Handy–Bessis bounds for a linear rotor in the potential −6 cos θ − 50 cos²θ − 4 cos⁶θ, with M = 0

A linear rigid rotor at an angle θ to a field has H = J² + V, with V = −6 cos θ − 50 cos²θ − 4 cos⁶θ, in units of its rotational constant. Its angular momentum about the field is M = 0, and J is not truncated. Bound the lowest level of this sector, E₀.

Bounds, including derived ones, are rounded outwards (lower ones down, upper ones up). Widths and widening factors come from the printed numbers.

Let z = cos θ, with a prime for d/dz. The lowest state has no node, so μₜ = ∫zᵗψ dz are the moments of a positive measure. For a test function h, (H − E)h = R with
  R = (z² − 1)h″ + 2zh′ + (−4z⁶ − 50z² − 6z − E)h.
At E = E₀, ∫Rψ dz = 0. Taking h = zᵗ gives
  −4μₜ₊₆ − 50μₜ₊₂ − 6μₜ₊₁ + [t(t + 1) − E]μₜ − t(t − 1)μₜ₋₂ = 0
With μ₀ = 1, in terms of E, μ₁, μ₂, μ₃, μ₄ and μ₅,
  μ₆ = −0.25E − 1.5μ₁ − 12.5μ₂
  μ₇ = 0.5μ₁ − 0.25Eμ₁ − 1.5μ₂ − 12.5μ₃
  μ₈ = −0.5 + 1.5μ₂ − 0.25Eμ₂ − 1.5μ₃ − 12.5μ₄
  μ₉ = −1.5μ₁ + 3μ₃ − 0.25Eμ₃ − 1.5μ₄ − 12.5μ₅

Their Hankel matrix must be positive, also when weighted by 1 − z². For instance,
  μ₄μ₆ − μ₅² = −0.25Eμ₄ − 1.5μ₁μ₄ − 12.5μ₂μ₄ − μ₅² ≥ 0
Where that fails, some h has R > 0, which the integral above forbids at E₀. At E = −48,
  h = z⁴ − 2z³ + 1.6z² − 0.64z + 0.13
  h′ = 4z³ − 6z² + 3.2z − 0.64
  h″ = 12z² − 12z + 3.2
  R = −4z¹⁰ + 8z⁹ − 6.4z⁸ + 2.56z⁷ − 50.52z⁶ + 94z⁵ − 97.6z³ + 71.74z² − 20.78z + 3.04
R is positive for −1 < z < 1, with minimum 0.018 at z ≈ 0.776. As h > 0 too, the local energy E + R/h exceeds E, and E₀ > −48 (Barta).
At E = −45.3,
  h = z⁸ − 2z⁷ + z⁶ + 0.7z⁵ − 0.6z⁴ − 0.16z³ + 0.32z² − 0.129z + 0.0228
  h′ = 8z⁷ − 14z⁶ + 6z⁵ + 3.5z⁴ − 2.4z³ − 0.48z² + 0.64z − 0.129
  h″ = 56z⁶ − 84z⁵ + 30z⁴ + 14z³ − 7.2z² − 0.96z + 0.64
  R = −4z¹⁴ + 8z¹³ − 4z¹² − 2.8z¹¹ − 47.6z¹⁰ + 94.64z⁹ + 78.02z⁸ − 243.084z⁷ + 57.0088z⁶ + 148.31z⁵ − 84.22z⁴ − 18.638z³ + 23.25z² − 5.2785z + 0.39284
R is positive for −1 < z < 1, with minimum 2.6×10⁻⁴ at z ≈ 0.890. Also h > 0, so E₀ > −45.3.
At E = −44.5,
  h = −z⁶ + 3z⁴ − 3.8z³ + 2z² − 0.57z + 0.093
  h′ = −6z⁵ + 12z³ − 11.4z² + 4z − 0.57
  h″ = −30z⁴ + 36z² − 22.8z + 4
  R = 4z¹² − 12z¹⁰ + 15.2z⁹ + 42z⁸ + 8.28z⁷ − 236.872z⁶ + 172z⁵ + 146.3z⁴ − 198.2z³ + 63.77z² − 4.263z + 0.1385
R is positive for −1 < z < 1, with minimum 0.0059 at z ≈ 0.916. Here h changes sign at z ≈ 0.543. Kept only where h < 0, so that hR < 0, the test function is a trial state of energy below E, so E₀ < −44.5.
At E = −45.1,
  h = −z⁸ + 4z⁶ − 6z⁵ + 3.6z⁴ − 1.2z³ + 0.396z² − 0.194z + 0.0459
  h′ = −8z⁷ + 24z⁵ − 30z⁴ + 14.4z³ − 3.6z² + 0.792z − 0.194
  h″ = −56z⁶ + 120z⁴ − 120z³ + 43.2z² − 7.2z + 0.792
  R = 4z¹⁴ − 16z¹² + 24z¹¹ + 35.6z¹⁰ + 10.8z⁹ − 318.684z⁸ + 276.776z⁷ + 260.2164z⁶ − 412.2z⁵ + 101.76z⁴ + 58.804z³ − 24.0954z² − 2.2128z + 1.27809
R is positive for −1 < z < 1, with minimum 4.5×10⁻⁴ at z ≈ 0.957. Here h changes sign at z ≈ 0.419, so E₀ < −45.1.
The table has the best bounds found as more moments are used, each with an exactly checked h. Diagonalization guides the search for E. The interval's width is relative to the first excitation energy in this sector, E₁ − E₀ ≈ 11.1.

moments up to | matrix size | E₀ | width | seconds
z⁶ | 4 | [−60.1, 0.3] | 5.4 | 0.03
z⁸ | 5 | [−51.2, −15.7] | 3.2 | 0.04
z¹⁰ | 6 | [−47.0, −31.5] | 1.4 | 0.06
z¹² | 7 | [−45.58, −44.6] | 0.088 | 0.04
z¹⁴ | 8 | [−45.27, −45.13] | 0.013 | 0.05
z¹⁶ | 9 | [−45.213, −45.193] | 0.0018 | 0.07
z²⁰ | 11 | [−45.20304, −45.20282] | 2.0×10⁻⁵ | 0.1
z²⁴ | 13 | [−45.2029309, −45.2029293] | 1.4×10⁻⁷ | 0.2

With moments up to z¹²: leaving out the matrix weighted by 1 − z² widens the interval to [−94.0, −33.8], by a factor of 61.

Let E* be the lowest level for M = 1. With test functions (1 − z²)^(1/2) h,
  R = (z² − 1)h″ + 4zh′ + (−4z⁶ − 50z² − 6z + 2 − E)h
  −4μₜ₊₆ − 50μₜ₊₂ − 6μₜ₊₁ + [(t + 1)(t + 2) − E]μₜ − t(t − 1)μₜ₋₂ = 0
  μ₆ = 0.5 − 0.25E − 1.5μ₁ − 12.5μ₂
  μ₇ = 1.5μ₁ − 0.25Eμ₁ − 1.5μ₂ − 12.5μ₃
  μ₈ = −0.5 + 3μ₂ − 0.25Eμ₂ − 1.5μ₃ − 12.5μ₄
At E = −32,
  h = z⁶ − 2z⁵ + 1.7z⁴ − 0.76z³ + 0.3z² − 0.114z + 0.028
  h′ = 6z⁵ − 10z⁴ + 6.8z³ − 2.28z² + 0.6z − 0.114
  h″ = 30z⁴ − 40z³ + 20.4z² − 4.56z + 0.6
  R = −4z¹² + 8z¹¹ − 6.8z¹⁰ + 3.04z⁹ − 51.2z⁸ + 94.456z⁷ + 14.888z⁶ − 120.2z⁵ + 64.96z⁴ + 4.38z³ − 7.916z² + 0.06z + 0.352
R is positive for −1 < z < 1, with minimum 0.0043 at z ≈ 0.395. Also h > 0, so E* > −32.
At E = −28,
  h = −z⁶ − 300z⁵ + 100z⁴ + 100z³ − 40z² − 50z + 23.4
  h′ = −6z⁵ − 1500z⁴ + 400z³ + 300z² − 80z − 50
  h″ = −30z⁴ − 6000z³ + 1200z² + 600z − 80
  R = 4z¹² + 1200z¹¹ − 400z¹⁰ − 400z⁹ + 210z⁸ + 15206z⁷ − 3377.6z⁶ − 26600z⁵ + 7230z⁴ + 13540z³ − 3670z² − 2440.4z + 782
R is positive for −1 < z < 1, with minimum 3.7 at z ≈ 0.805. Here h changes sign at z ≈ 0.459, so E* < −28.
Moments up to z²⁴ put E* in [−30.7472019, −30.7471982], and E* − E₀ in [14.4557274, 14.4557327].